Energy bounds for the spin-1 Heisenberg chain with bonds from the substitution A → AAB, B → BAA

An infinite chain has spins Sₙ of length 1 (ħ = 1). A bond of type A adds 0.5 Sₙ·Sₙ₊₁ to H, and one of type B adds Sₙ·Sₙ₊₁. Each site adds 0.5 (Sᶻₙ)². The letters are those of the infinite word that A → AAB, B → BAA generates. Bound the ground-state energy per site, e.

Bounds are rounded outwards (lower ones down, upper ones up). Gaps come from the printed bounds.

The word begins AABAABBAAAABAABBAABAAAAB. The letter counts transform by [[2, 2], [1, 1]], with leading eigenvalue 3, so A and B have frequencies 2/3 and 1/3. Counting longer words in the substituted ones gives theirs likewise. Share each term equally among the windows of three spins that hold it. H is the sum of the windows' operators, so e is at least the mean of their lowest levels.

bonds | frequency | operator | lowest level
AA | 5/12 | 0.25 S₁·S₂ + 0.25 S₂·S₃ + (1/6) (Sᶻ₁)² + (1/6) (Sᶻ₂)² + (1/6) (Sᶻ₃)² | −0.5315
AB | 1/4 | 0.25 S₁·S₂ + 0.5 S₂·S₃ + (1/6) (Sᶻ₁)² + (1/6) (Sᶻ₂)² + (1/6) (Sᶻ₃)² | −0.9394
BA | 1/4 | 0.5 S₁·S₂ + 0.25 S₂·S₃ + (1/6) (Sᶻ₁)² + (1/6) (Sᶻ₂)² + (1/6) (Sᶻ₃)² | −0.9394
BB | 1/12 | 0.5 S₁·S₂ + 0.5 S₂·S₃ + (1/6) (Sᶻ₁)² + (1/6) (Sᶻ₂)² + (1/6) (Sᶻ₃)² | −1.2678

So e ≥ −0.7969.

On four spins equal shares give −0.7652. Shares may depend on the word, if they still add up along the chain. These optimized and rounded ones do better:

bonds | frequency | operator | lowest level
AAA | 1/6 | 0.1 S₁·S₂ + 0.3 S₂·S₃ + 0.1 S₃·S₄ + 0.25 (Sᶻ₂)² + 0.25 (Sᶻ₃)² | −0.48249
AAB | 1/4 | 0.1 S₁·S₂ + 0.15 S₂·S₃ + 0.1 S₃·S₄ + 0.2 (Sᶻ₂)² + 0.1 (Sᶻ₃)² | −0.35996
ABA | 1/6 | 0.25 S₁·S₂ + 0.8 S₂·S₃ + 0.25 S₃·S₄ + 0.05 (Sᶻ₁)² + 0.4 (Sᶻ₂)² + 0.4 (Sᶻ₃)² + 0.05 (Sᶻ₄)² | −1.45561
ABB | 1/12 | 0.25 S₁·S₂ + 0.6 S₂·S₃ + 0.3 S₃·S₄ + 0.05 (Sᶻ₁)² + 0.35 (Sᶻ₂)² + 0.25 (Sᶻ₃)² + 0.05 (Sᶻ₄)² | −1.31278
BAA | 1/4 | 0.1 S₁·S₂ + 0.15 S₂·S₃ + 0.1 S₃·S₄ + 0.1 (Sᶻ₂)² + 0.2 (Sᶻ₃)² | −0.35996
BBA | 1/12 | 0.3 S₁·S₂ + 0.6 S₂·S₃ + 0.25 S₃·S₄ + 0.05 (Sᶻ₁)² + 0.25 (Sᶻ₂)² + 0.35 (Sᶻ₃)² + 0.05 (Sᶻ₄)² | −1.31278

So e ≥ −0.7218.

From above, cut the chain into blocks in symmetrized ground states, so that cut bonds average to zero. For example, open blocks have ground energies −0.500 for A, −1.414 for B, −1.320 for AAA, −2.146 for AAB, −2.014 for ABA and −2.717 for ABB. Optimized cuts give e ≤ −0.436 for blocks of up to 2 spins, −0.569 for 4, −0.604 for 6, −0.615 for 8 and −0.625 for 10. With up to six, the main blocks are BAABB (25% of the spins), AAABA (25%) and BAABA (17%). After 6 substitutions A and B become blocks of 729 and 729 spins that tile the chain with the frequencies of A and B. On them, matrix-product states of bond dimension 16 have energies of at most −482.28 and −481.74, so the mean energy over the mean length gives e ≤ −0.661.

In the optimized lower bounds below, each window may pass to the next any operator on their common spins, which can beat the shares printed above. A gap is the distance to −0.661, as a fraction of that bound's depth below the infinite-temperature energy of 1/3.

spins | words | equal shares | gap | optimized | gap | time
3 | 4 | −0.7969 | 14% | −0.751 | 9.1% | 0.3 s
4 | 6 | −0.7652 | 10% | −0.721 | 6.0% | 1 s
5 | 9 | −0.735 | 7.4% | −0.692 | 3.1% | 16 s

Hence −0.692 ≤ e ≤ −0.661. The lower bound comes from the optimized windows of five spins in this table, by a separate certificate that is not printed.